Ising tetrahedron of four spins with a mode that stretches one bond and shortens another

With Pauli matrices X, Y, Z, and no cut-off on the quanta, whose energy is the unit,
H = h + a†a + gV(a + a†), g = 1,
h = 0.25(X₁ + X₂ + X₃ + X₄) + 0.25(Z₁Z₂ + Z₁Z₃ + Z₁Z₄ + Z₂Z₃ + Z₂Z₄ + Z₃Z₄),
V = −Z₁Z₂ + Z₁Z₃.
Enclose the lowest energy E.

Bounds are rounded outwards (lower ones down, upper ones up). Gaps come from the printed numbers.

h has the lowest level −1.186. With |A|² = A†A, dropping |a + gV|² leaves h − V² ≥ −4.865, where
V² = 2 − 2Z₂Z₃.
The bound ignores the commutators
C = [h, V] = 0.5i(Y₁Z₂ + Z₁Y₂ − Y₁Z₃ − Z₁Y₃),
D = [V, C] = −2X₁ − X₂ − X₃ + 2X₁Z₂Z₃,
C†C = 1 + 0.5(X₁X₂ + X₁X₃ − Y₂Y₃ − Z₂Z₃).

Eigenstates have ⟨[H, Va]⟩ = ⟨(C − V)a − gV²⟩ = 0. Adding cg times this and its adjoint turns the square into |a + g(1 − c)V − gcC|², and leaves h − g²[(1 + c²)V² − c(1 − c)D + c²C†C]. Its lowest level, a lower bound on E for any c, is at least −4.791 at c = 0.02, −4.757 at 0.03, −4.699 at 0.05, −4.759 at 0.1 and −4.953 at 0.15 (near the best of eleven values tried, 10 ms in all). For c = 0.05 the operator is
h − 1.0025V² + 0.0475D − 0.0025C†C = −2.0075 + 0.155X₁ + 0.2025(X₂ + X₃) + 0.25X₄ − 0.00125(X₁X₂ + X₁X₃ − Y₂Y₃) + 0.25(Z₁Z₂ + Z₁Z₃ + Z₁Z₄ + Z₂Z₄ + Z₃Z₄) + 2.25625Z₂Z₃ + 0.095X₁Z₂Z₃.

The adiabatic bound works with the coordinate q = (a + a†)/2 instead. The zero-point energy of an oscillator of frequency κ gives a†a ≥ (1 − κ²)q² − (1 − κ)/2, and what is left can be minimized at each q. The lowest level of h + 2qV is concave in q, so it lies above its chords, and its slope is at most 4 in size. At q = 0, ±0.4, …, ±2.4 it is at least −1.187, −2.296, −3.851, −5.436, −7.028, −8.623, −10.22. With κ = 0.05 the worst piece is −0.638 − 3.9925q + 0.9975q² − 0.475, at q ≈ 2.001, so E ≥ −5.109. A finer and wider grid gives −5.108 at κ = 0.05, and a coherent state at q = 2 gives E ≤ −4.622.

Ritz gives −2.310 with 1 quantum, −3.103 with 2, −4.005 with 4, −4.563 with 8 and −4.624122 with 16. From below, E ≥ x if every 16×16 pivot Fₙ = h + n − x − (n + 1)g²VFₙ₊₁⁻¹V is positive, where a completed square shows Fₙ ≥ n/2 for large n. With that and Ritz at 36 quanta, E is in [−4.6241328, −4.6241327] (60 ms). Relative to the shift from h's level (≈ 3.44) the gaps are 7.0% (square), 2.2% (commutator) and 14% (adiabatic).

uncertified means | h | V² | D | C†C
lowest level at c = 0 | −0.91 | 3.95 | 3.98 | 1.20
at c = 0.05 | −0.89 | 3.97 | 3.47 | 1.15
Ritz state, with ⟨a†a⟩ ≈ 4.0 | −0.64 | 3.99 | 0.27 | 1.53

As g varies, with the lower bounds on the left:
g | square | commutator (c) | adiabatic (κ) | E | coherent state
0.25 | −1.352 | −1.319 (0.25) | −1.394 (0.65) | [−1.281, −1.280] | −1.186
0.5 | −1.972 | −1.852 (0.2) | −2.117 (0.25) | [−1.749, −1.748] | −1.678
0.75 | −3.150 | −2.980 (0.1) | −3.360 (0.1) | [−2.896, −2.895] | −2.887
1 | −4.865 | −4.699 (0.05) | −5.108 (0.05) | [−4.625, −4.624] | −4.622
1.5 | −9.836 | −9.637 (0.03) | −10.110 (0.05) | [−9.613, −9.612] | −9.612
2 | −16.825 | −16.667 (0.02) | −17.109 (0) | [−16.609, −16.608] | −16.608